Extinction rate of a population with infection, one-way infection and erosion

Each site of an infinite chain is empty (0) or holds a particle (1). Strings of adjacent sites change as follows:
1 → 0 at rate 1
10 → 11 and 01 → 11 at rate 0.5 each
10 → 11 at rate 0.25
10 → 00 and 01 → 00 at rate 2 each
Bound the gap α above the empty state: the supremum of the rates at which the mean particle number decays exponentially from every finite start.

Bounds are rounded outwards (lower ones down, upper ones up). Percentages come from the printed bounds.

Let [w] count the occurrences of a pattern w, with * for any site, and let a prime denote the expected rate of change. Empty sites can be eliminated, as in [10] = [1] − [11]. Then
[1]′ = −3.75[1] + 2.75[11]
[11]′ = 1.25[1] − 7.25[11] + 1.25[1*1] + 2.75[111]
[1*1]′ = 1.25[11] − 10[1*1] + 2.75[111] + 1.25[1**1] + 1.5[1*11] + 1.25[11*1]
[111]′ = 1.25[11] + 1.25[1*1] − 9.5[111] + 0.75[1*11] + 0.5[11*1] + 2.75[1111]

Lower bounds. These equations need not close. It is enough to find a combination F, at least a multiple of the particle number, with F′ ≤ −γF in every finite configuration; then α ≥ γ.
- F = [1] has F′ = −3.75[1] + 2.75[11]. On the configurations 1, 11, 101, 111, 1001, 1011, 1101, 1111, −F′/F is 3.75, 2.38, 3.75, 1.92, 3.75, 2.83, 2.83, 1.69. In general −F′ − F = 2.75[01] ≥ 0, so α ≥ 1.
- F = 10[1] + 9[11] has F′ = −26.25[1] − 37.75[11] + 11.25[1*1] + 24.75[111]. On the configurations 1, 11, 101, 111, 1001, 1011, 1101, 1111, −F′/F is 2.63, 3.11, 2.06, 2.46, 2.63, 2.70, 2.70, 2.18. In general −F′ − 1.47F = 0.07[1] + 0.23[01] + 11.25[001] + 36[011] ≥ 0, so α ≥ 1.47.
- F = 26[1] + 30[11] + 7[1*1] + 21[111] = 26[1] + 30[11] + 7[101] + 28[111] has F′ = −60[1] − 111[11] − 6.25[1*1] − 97.75[111] + 8.75[1**1] + 26.25[1*11] + 19.25[11*1] + 57.75[1111]. On the configurations 1, 11, 101, 111, 1001, 1011, 1101, 1111, −F′/F is 2.31, 2.82, 2.14, 3.05, 2.14, 2.28, 2.34, 2.68. In general −F′ − 1.94F = 0.04[1] + 0.77[01] + 0.74[011] + 8.75[0001] + 35[0011] + 1.42[0101] + 112[0111] + 26.58[1100] ≥ 0, so α ≥ 1.94.

Upper bounds. Ending the process once its particles span more than 3 sites only speeds the decay. The shapes 1, 11, 101, 111 then have the generator G = [[−6.25,1.25,0,0], [6,−7.25,0,1.25], [10,0,−12.5,1.25], [0,6,1,−8.25]]. The vector f = (7, 17, 10, 22) has −Gf = (22.5, 53.75, 27.5, 69.5) ≤ 3.22f, so α ≤ 3.22. Widths 2, 4, 6, 9, 12 with f optimized give 3.97, 2.89, 2.737, 2.7195, 2.7191 (the last in 4 s).

An F with F′ ≥ −γF likewise gives α ≤ γ. Linear programs over the patterns up to each length, verified in integers, give:
length | α ≥ | α ≤ | seconds
1 | 1.00 | 3.75 | 0.2
2 | 1.47 | 2.96 | 0.2
3 | 1.94 | 2.771 | 0.2
4 | 2.34 | 2.729 | 0.2
5 | 2.59 | 2.7205 | 0.3
6 | 2.685 | 2.7193 | 0.5
8 | 2.7169 | 2.7191 | 9

So 2.7169 ≤ α ≤ 2.7191, a width of 0.081% of the upper bound. Counts of single sites reach 37% of the upper bound.